Bottom of the lowest band, from local energies, in a rectangular lattice with plane group p2gg

A particle in the infinite continuum has H = −∇² + V, where

V = 4 C₁ − 2.5 C₂ + 1.5 C₃
C₁ = cos x cos y
C₂ = cos 2x
C₃ = sin 2x sin y

The coordinates are the phases bᵢ·r of the cell's reciprocal basis, so ∇² = ∂x² + 2∂y², with energies in units of ħ²b₁²/2m. Reciprocal vectors G = (h, j) have integer entries, and |G|² = h² + 2j². Bound the least energy E₀, which is measured from V's mean.

Bounds are rounded outwards (lower ones down, upper ones up). Percentages come from the printed numbers.

Term by term V ≥ −(4×1 + 2.5×1 + 1.5×1) = −8, and subdividing the cell proves V ≥ v = −6.51. To improve on E₀ ≥ −6.51, write H = (∇ + ∇S)†·(∇ + ∇S) + ε, with S real and periodic. Here ε = V + ∇²S − |∇S|² is the local energy of exp(−S). The first term is nonnegative and annihilates exp(−S), so min ε ≤ E₀ ≤ max ε (Barta).

Build S from C₁, C₂ and C₃. Each symmetrized wave C below has −∇²C = tC, so its coefficient in ∇Cᵢ·∇Cⱼ is that in CᵢCⱼ times (tᵢ + tⱼ − t)/2.

wave | t | size at most
C₁ | 3 | 1
C₂ | 4 | 1
C₃ | 6 | 1
C₄ = cos 2y | 8 | 1
C₅ = sin x sin 2y | 9 | 1
C₆ = cos 3x cos y | 11 | 1
C₇ = cos 2x cos 2y | 12 | 1
C₈ = cos 4x | 16 | 1
C₉ = sin 3x sin 2y | 17 | 1
C₁₀ = sin 4x sin y | 18 | 1
C₁₁ = cos 4x cos 2y | 24 | 1

C₁² = 1/4 + (1/4) C₂ + (1/4) C₄ + (1/4) C₇, so |∇C₁|² = 3/4 + (1/4) C₂ − (1/4) C₄ − (3/4) C₇
C₁C₂ = (1/2) C₁ + (1/2) C₆, so ∇C₁·∇C₂ = C₁ − C₆
C₁C₃ = (1/4) C₅ + (1/4) C₉, so ∇C₁·∇C₃ = −C₉
C₂² = 1/2 + (1/2) C₈, so |∇C₂|² = 2 − 2 C₈
C₂C₃ = (1/2) C₁₀, so ∇C₂·∇C₃ = −2 C₁₀
C₃² = 1/4 − (1/4) C₄ − (1/4) C₈ + (1/4) C₁₁, so |∇C₃|² = 3/2 − (1/2) C₄ + (1/2) C₈ − (3/2) C₁₁

For S = s₁C₁ + s₂C₂ + s₃C₃, ε has mean −0.75 s₁² − 2 s₂² − 1.5 s₃², and its terms include C₁ times 4 − 3 s₁ − 2 s₁s₂, C₂ times −2.5 − 4 s₂ − 0.25 s₁² and C₃ times 1.5 − 6 s₃.

The coefficients 4/3, −0.625 and 0.25 would make ∇²S cancel V. Tuned for a term-by-term estimate, S = 0.49 C₁ − 0.13 C₂ + 0.25 C₃ gives
ε = −0.307625 + 2.6574 C₁ − 2.040025 C₂ + 0.091275 C₄ − 0.1274 C₆ + 0.180075 C₇ + 0.00255 C₈ + 0.245 C₉ − 0.13 C₁₀ + 0.09375 C₁₁.
The waves add up to at most 5.568 in size, so E₀ ≥ −5.88.

Tuned for the true minimum, S = 0.85 C₁ − 0.36 C₂ + 0.14 C₃ gives
ε = −0.830475 + 2.062 C₁ − 1.240625 C₂ + 0.66 C₃ + 0.190425 C₄ − 0.612 C₆ + 0.541875 C₇ + 0.2494 C₈ + 0.238 C₉ − 0.2016 C₁₀ + 0.0294 C₁₁.
Subdivision proves −2.95 ≤ ε ≤ 1.5 everywhere.

Since min ε is concave in S, it can be maximized numerically, and then proved by subdivision. The listed waves join S in order of their terms' sizes in the last ε above. The shortfall is measured from the upper end of −2.40255 ≤ E₀ ≤ −2.40254, which Ritz's method and a Schur complement give in 461 fully symmetric functions (the ground state is positive, so it has that symmetry).

waves in S | rounded coefficients of C₁, C₂, C₃ | E₀ ≥ | relative shortfall | time
C₁, C₂ and C₃ | 0.85, −0.36, 0.13 | −2.941 | 22% | 46 ms
+ C₆, C₇ | 1.1, −0.36, 0.15 | −2.790 | 16% | 53 ms
+ C₈, C₉, C₁₀ | 1.0, −0.46, 0.18 | −2.616 | 8.9% | 88 ms
+ C₄, C₅, C₁₁ | 1.2, −0.52, 0.19 | −2.530 | 5.3% | 0.1 s
+ 11 more from the previous row's ε | 1.3, −0.57, 0.21 | −2.444 | 1.7% | 0.5 s
+ 22 more from the previous row's ε | 1.4, −0.58, 0.22 | −2.4115 | 0.37% | 2.1 s

Add one wave to C₁, C₂ and C₃ and optimize again, for six of the eight others. C₆ with a rounded coefficient of −0.076 gives E₀ ≥ −2.825 (removing 22% of the shortfall), C₇ with 0.056 gives −2.801 (26%) and C₈ with 0.013 gives −2.919 (4.1%). C₄, C₉ and C₁₀ each remove little or nothing.

Second-order perturbation theory gives −4²×(1/4)/3 − 2.5²×(1/2)/4 − 1.5²×(1/4)/6 ≈ −2.208, which is provably too high, by about 8.1% of |E₀|.